Two-sided bounds on the π ionization energies of isatin

Isatin, C₈H₅NO₂, has the SMILES O=C1Nc2ccccc2C1=O, whose order numbers its heavy atoms. It is held planar, with these (y, z) in Å: O1 (0.71, 3.67), C2 (0.45, 2.49), N3 (1.35, 1.43), C4 (0.71, 0.19), C5 (1.28, −1.08), C6 (0.40, −2.18), C7 (−0.99, −2.02), C8 (−1.54, −0.74), C9 (−0.69, 0.36), C10 (−0.96, 1.80), O11 (−2.01, 2.41). Hydrogens lie on the outer bisectors, with N–H = 1.01 Å and C–H = 1.09 Å. Ĥ is the Coulomb Hamiltonian of 8 of its 12 valence π electrons (68 electrons in all are frozen) in 8 orbitals: π₃² π₄² π₅² π₆² of Hartree–Fock (RHF) in 6-31G, and the lowest 4 of the 5 virtual π combinations closest to the STO-3G space. Its rounded integrals define a finite-basis problem, not the continuum one. Energies are in eV, with totals counted from E(RHF) = −509.824 Eh. The Fock levels are π₃ −14.61 (25% on O11), π₄ −12.64, π₅ −10.17 (27% on C5), π₆ −9.12 (27% on C7), π₇ 2.55 (22% each on C10 and O11), π₈ 5.26 (29% on C8), π₉ 6.33 (22% on C7) and π₁₀ 8.82 (28% each on C10 and C2). Percentages are uncertified weights of orbitals on atoms and, below, of vectors in excitations i → a of the RHF determinant (only the largest are listed).

ψ is the lowest of 1764 ¹A′ states (in Cs). Bound the vertical ionization energies I₁ ≤ I₂ ≤ …, counted within each symmetry, to ²A″ states of C₈H₅NO₂⁺ in the same orbitals, with trial spaces of up to n + 1 holes and n particles (1h, 2h1p, …) and sharp floors under higher levels. Bounds are rounded outwards. Widths are taken from the printed bounds; other table entries, intermediate steps and diagnostics use unrounded values.

As exceptions, the intervals for I + ε and comparisons between bounds come from the printed numbers. In the tables, the Ritz value θ₁ is an upper bound, and so is rounded up.

A converged Temple bound fixes ψ's energy at −1.5944. Counted from there, Ritz values θ_j are upper bounds on I_j. Let W be the Gram matrix of their residuals, with W₁₁ = σ₁². Let β_m be level m + 1, rounded down after an untimed diagonalization and proved by a Cholesky factorization, so that I_(m+1) ≥ β_m. If θ_m < β_m, the eigenvalues of the m×m matrix θ_j δ_jk − W_jk/√((β_m − θ_j)(β_m − θ_k)) are lower bounds on I₁ to I_m (Lehmann; Temple for m = 1).

²A″ has 2352 states, beginning with 92% π₆ hole, 91% π₅ hole, 82% π₄ hole and 75% π₃ hole, and β₁ = 10.16, β₂ = 12.16 and β₃ = 13.93. The bare π₆ hole has θ = 9.116 + 1.594, and 25% of its variance is from 2h1p terms; its largest part is 6.9% π₅² π₆ → π₈². At 3h2p, θ₁ = 9.154, θ₂ = 10.237, W₁₁ = 2.807, W₂₂ = 2.619 and |W₁₂| = 0.07269. Temple gives I₁ ≥ 9.154 − 2.807/(10.16 − 9.154) ≈ 6.36. For m = 2 the diagonal is 9.154 − 2.807/3.006 = 8.22 and 10.237 − 2.619/1.923 = 8.88, and the coupling 0.07269/√(3.006×1.923) = 0.0302, so I₁ ≥ 8.21 and I₂ ≥ 8.87.
space | size | ms | θ₁ | σ₁ | I₁ ≥ (m = 1) | I₁ ≥ (m = 2) | I₁ ≥ (m = 3) | I₂ without β₁ | I₃ without β₂
1h | 4 | 10 | 10.71 | 5.83 | – | −70.54 | – | [−12.69, 11.77] | ≤ 14.24
2h1p | 68 | 10 | 10.14 | 4.93 | −849 | −13.33 | −30.07 | [2.49, 11.19] | [3.73, 13.35]
3h2p | 412 | 18 | 9.16 | 1.68 | 6.36 | 8.21 | 8.56 | [9.52, 10.24] | [10.02, 12.28]
4h3p | 1176 | 150 | 9.11 | 1.12 | 7.91 | 8.69 | 8.84 | [9.87, 10.20] | [11.28, 12.21]
5h4p | 1940 | 670 | 9.0813 | 0.218 | 9.0373 | 9.0658 | 9.0714 | [10.157, 10.169] | [12.136, 12.170]
6h5p | 2284 | 1200 | 9.0807 | 0.110 | 9.0694 | 9.0767 | 9.0781 | [10.1651, 10.1681] | [12.157, 12.170]
At 3h2p, m = 3 is 4.7 times as tight as Temple.

The best bounds, including those from β, compare with Koopmans' theorem (ε is the Fock level, as rounded) as follows, for the distinct tabulated levels enclosed to within 2 eV:
state | largest part | I | width/I | Koopmans' −ε | I + ε
1 ²A″ | 92% π₆ hole | [9.0781, 9.0807] | 0.029% | 9.12 | [−0.0419, −0.0393]
2 ²A″ | 91% π₅ hole | [10.1651, 10.1681] | 0.030% | 10.17 | [−0.0049, −0.0019]
3 ²A″ | 82% π₄ hole | [12.16, 12.170] | 0.082% | 12.64 | [−0.480, −0.470]